Deep tunnelling of CD₃ in 1-methyl-2-pyridone

The CD₃ group of 1-methyl-2-pyridone (SMILES Cn1ccccc1=O) turns about its C–N bond. In cm⁻¹, on 2π-periodic functions,

H = −2.72 d²/dφ² + V, V = 326(1 − cos 3φ)/2 + 13(1 − cos 6φ)/2.

V was fitted to MP2/def2-TZVP energies along a relaxed scan, and F = 2.72 comes from the reduced moment of inertia; the rounded numbers define H.

The ground state, of energy E₀, has period 2π/3. The lowest level whose state gains a phase exp(2πi/3) over that angle lies higher by δ. Bound δ without subtracting two energies. All claims are about this model, not about experiment.

Bounds on E₀, δ and the integrals M and R are rounded outwards (lower ones down, upper ones up), but the tabulated q± and ψ± to the nearest. Ratios, percentages and bounds on δ come from the printed numbers.

Put θ = 3φ, let ψ be the ground state, and write M = ∫ψ² dθ and R = ∫ψ⁻² dθ over one period. Write the other state as fψ, with f(θ + 2π) = exp(2πi/3)f(θ). Then δ = min 24.48∫ψ²|f′|²/∫ψ²|f|². Over any period f changes by √3|f|, so by Cauchy–Schwarz 3|f|² ≤ R∫ψ²|f′|², and δ ≥ 73.44/(MR). Since 4·13 < 326, V rises all the way from θ = 0 to π, and ψ falls. Now try f = 1 + (exp(2πi/3) − 1)t, with t(θ) = R⁻¹∫₀^θ ψ⁻². It has |f|² = 1 − 3t(1 − t), and ψ²t ≤ θ/R up to π, so ∫ψ²|f|² ≥ M − 3π²/R and δ ≤ 73.44/(MR − 3π²).

A rough E₀ is enough. With c = cos θ, exp(1.8c) has local energy 96.6848 − 118.936c + 66.3152c² ≥ 43.3, which is Barta's lower bound. The state cos^6(θ/2) has ⟨c⟩ = 6/7 and energy 24.48·6²/44 + 326/14 + 13·13/(7·8) ≈ 20.03 + 23.29 + 3.02. So 43.3 ≤ E₀ ≤ 46.4.

Start at the barrier top with ψ = 1, ψ′ = 0, and follow ψ″ = qψ, q = (V − E₀)/24.48, into the well. By Sturm's comparison a larger q makes ψ larger. On 6 steps of 30°, use q₊ = (max V − 43.3)/24.48 or q₋ = (min V − 46.4)/24.48, with values of ψ± at each step's end:

θ | V | q₋ | q₊ | ψ₋ | ψ₊
180° to 150° | 326.0 to 307.4 | 10.66 | 11.55 | 2.85 | 3.05
150° to 120° | 307.4 to 254.3 | 8.491 | 10.79 | 13.4 | 16.8
120° to 90° | 254.3 to 176.0 | 5.294 | 8.617 | 50.3 | 82.7
90° to 60° | 176.0 to 91.3 | 1.832 | 5.421 | 131 | 314
60° to 30° | 91.3 to 25.1 | −0.8706 | 1.959 | 217 | 829
30° to 0° | 25.1 to 0.0 | −1.895 | −0.7440 | held | 1410

The first entries are cosh(3.265π/6) and cosh(3.398π/6). ψ₋ is held constant from the step on which it would turn down, since the true ψ keeps rising. Integrating exactly, M ≤ 2∫ψ₊² ≤ 1760000 and R ≤ 2∫ψ₋⁻² ≤ 0.616, which already proves δ ≥ 6.77×10⁻⁵ cm⁻¹. The table refines the steps, and its starred rows use 45.904 ≤ E₀ ≤ 45.905, from 11 plane waves and a Schur complement.

steps | M | R | δ | upper/lower | time
6 | [92300, 1760000] | [0.589, 0.616] | [6.77×10⁻⁵, 0.00136] | 20 | 2 ms
20 | [280000, 741000] | [0.5905, 0.5978] | [0.000165, 0.000445] | 2.7 | 2 ms
100 | [395000, 538000] | [0.5914, 0.5956] | [0.000229, 0.000315] | 1.38 | 8 ms
500 | [422000, 504000] | [0.5917, 0.5953] | [0.000244, 0.000295] | 1.21 | 40 ms
2500 | [428000, 497000] | [0.5917, 0.5952] | [0.000248, 0.000291] | 1.17 | 200 ms
2500* | [438100, 441100] | [0.594585, 0.594615] | [0.0002800, 0.0002820] | 1.0071 | 200 ms
20000* | [439390, 439790] | [0.5945974, 0.5946021] | [0.00028084, 0.00028114] | 1.0011 | 1.5 s

At 2500 steps the rough E₀ accounts for 95% of ln(upper/lower). In the end E₀ is known to 0.001 cm⁻¹ and δ to 3.0×10⁻⁷, or 0.11% of itself; subtraction would need both levels to 9 digits (uncertified, it gives 0.00028098). Half a tunnelling period of the CD₃ group in 1-methyl-2-pyridone is about 5.9×10⁻⁸ s. Mathieu's deep-well formula 146.88·√(2/π)·s^(3/4)·exp(−4√s), with s = 326/24.48 ≈ 13.3170 and the term 13(1 − cos 6φ)/2 ignored, gives 0.000374, or 1.33 times the lower bound.

Gaps and ratios use the printed bounds unless stated. Intermediate decimals and uncertified values are each rounded from full precision. The final bounds are the row with 20000 steps, and the worked staircase is the first row.